The vertical doublet–quartet gap of BeB, by partitioning

BeB has a bond of 1.96 Å, with z pointing from Be to B. Ĥ is the Coulomb Hamiltonian of 5 electrons (4 more are frozen) in 8 orbitals: 3σ² 4σ² 1π¹ of Hartree–Fock (ROHF) in cc-pVTZ, and the 5 virtual combinations closest to the ANO-RCC-MB space. Its rounded integrals define a finite-basis problem, not the continuum one. Energies are in mEh, with totals counted from E(ROHF) = −39.094 Eh. The spin-averaged Fock levels are 3σ −557 (67% on B), 4σ −285 (51% on Be), 1π −103/31, 5σ 16 (60% on Be), 2π 150/185 and 6σ 429 (55% on Be). Percentages are uncertified weights of orbitals on atoms and, below, of vectors in excitations i → a of the ROHF determinant (only the largest are listed). The active orbitals are then relaxed to minimize the mean energy of the two states below (CASSCF), and keep their names.

Bound G = E(quartet) − E(doublet) between the lowest states of each spin in these orbitals (labels in C₂v), from growing sets of perturbatively selected configurations. Bounds are rounded outwards. Widths are taken from the printed bounds; other table entries, intermediate steps and diagnostics use unrounded values.

As an exception, the bounds on G come from the printed bounds on the two energies. The Ritz bound U is rounded up.

Each set starts from the heaviest configuration in its spin's lowest state, as found by an untimed diagonalization. The kept configurations give a Ritz bound U, with residual r. Replacing Ĥ's block among the others by anything smaller gives a lower bound, as a small Schur complement. Two choices are a flat floor q, and a scaled diagonal U + κ(D − U), with D each configuration's mean energy. The best q and κ are found from that whole block, and proved by Cholesky factorizations. For small r, the scaled bound is usually about U − e₂/κ, where e₂ = Σr²/(D − U) is the second-order correction.

The doublet (252 ²B₁ states) starts from ROHF's occupations. Left outside is a state that is 87% 4σ → 5σ, too low for a useful κ. With a residual norm of 245.50 and q = −39, the flat bound is −16.84 − √(22.16² + 245.50²) ≈ −263.4.
kept | ms | U | ‖r‖ | q | flat bound | e₂ | κ | scaled bound | state that limits κ
1 | 15 | 5.4 | 246 | −39 | −263.4 | – | – | – | 87% 4σ → 5σ
4 | 19 | −42.4 | 211 | −36 | −254.7 | 55.1 | 0.03 | −244.7 | 89% 4σ → 5σ
11 | 21 | −53.2 | 189 | 110 | −181.7 | 42.0 | 0.36 | −146.1 | 19% 1π → 2π
28 | 24 | −77.4 | 146 | 124 | −163.0 | 19.7 | 0.41 | −124.2 | 37% 4σ² → 1π 2π
58 | 21 | −94.3 | 82.4 | 280 | −115.2 | 5.28 | 0.47 | −106.8 | 38% 4σ² → 1π 2π
113 | 34 | −99.0 | 39.5 | 313 | −103.5 | 1.07 | 0.60 | −101.0 | 36% 4σ² → 1π 2π
With 58 kept, the scaled bound is 6.5 under the uncertified −100.285, and the flat one 15. Plain U − e₂ is no bound: with 4 kept it gives −97.5, above that −100.285.

The quartet (126 ⁴B₁ states) starts from 4σ → 5σ. Its largest second-order terms are 7.45 (3σ² 4σ → 1π² 5σ), 7.23 (3σ 1π → 5σ 2π) and 6.92 (3σ 4σ² → 1π 5σ 2π). With a residual norm of 206.52 and q = 85, the flat bound is 29.14 − √(55.86² + 206.52²) ≈ −184.9.
kept | ms | U | ‖r‖ | q | flat bound | e₂ | κ | scaled bound | state that limits κ
1 | 8 | −26.7 | 207 | 85 | −184.9 | 59.5 | 0.36 | −139.1 | 38% 4σ 1π → 5σ 2π
3 | 8 | −37.1 | 195 | 92 | −179.3 | 47.5 | 0.40 | −128.8 | 40% 4σ 1π → 5σ 2π
11 | 8 | −58.8 | 150 | 95 | −155.2 | 24.5 | 0.45 | −108.5 | 45% 4σ 1π → 5σ 2π
17 | 9 | −64.0 | 136 | 133 | −137.0 | 17.9 | 0.51 | −98.0 | 62% 4σ 1π → 5σ 2π
32 | 8 | −78.3 | 67.5 | 145 | −98.6 | 4.56 | 0.55 | −86.7 | 40% 3σ 4σ → 2π²
57 | 12 | −82.3 | 30.8 | 501 | −84.1 | 0.708 | 0.67 | −83.5 | 32% 3σ 4σ² → 1π 5σ 2π
With 32 kept, the scaled bound is 3.6 under the uncertified −83.076, and the flat one 16. Plain U − e₂ is no bound: with 17 kept it gives −81.9, above that −83.076. Ignoring the signs outside the kept 32, as Gershgorin's discs do, would cut κ from 0.55 to 0.14.

Factorizations show that no other symmetry of either spin in this space falls below its bound. Row by row, with the better lower bound, G lies in [−144.5, 236.7], [−86.4, 207.6], [−55.3, 87.3], [−20.6, 60.2], [7.6, 28.5] and [15.5, 18.7]. The last is [0.421, 0.509] eV, with a width of 19% of the uncertified |G| = 17.21 mEh. In this space the doublet is lower, as row 5 is the first to show, although the starting configurations, 32.1 apart, have the opposite order.

Varying Be–B, with new orbitals and about 45% kept:
Be–B | doublet | energy | quartet | energy | G
1.70 Å | ²B₁, 74% ROHF's occupations | [−86.2, −84.3] | ⁴A₂, 87% 4σ → 1π | [−76.7, −73.2] | [7.6, 13.0]
1.96 Å | ²B₁, 74% ROHF's occupations | [−101.0, −99.0] | ⁴B₁, 92% 4σ → 5σ | [−83.5, −82.3] | [15.5, 18.7]
2.30 Å | ²B₁, 78% ROHF's occupations | [−93.0, −90.1] | ⁴B₁, 85% 4σ → 5σ | [−59.1, −57.2] | [31.0, 35.8]
2.60 Å | ²B₁, 81% ROHF's occupations | [−86.4, −83.9] | ⁴B₁, 77% 4σ → 5σ | [−35.0, −31.0] | [48.9, 55.4]
3.10 Å | ²B₁, 85% ROHF's occupations | [−82.53, −81.62] | ⁴B₁, 65% 4σ → 5σ | [−7.2, 0.9] | [74.42, 83.43]

So G rises at each step from 1.70 Å to 3.10 Å.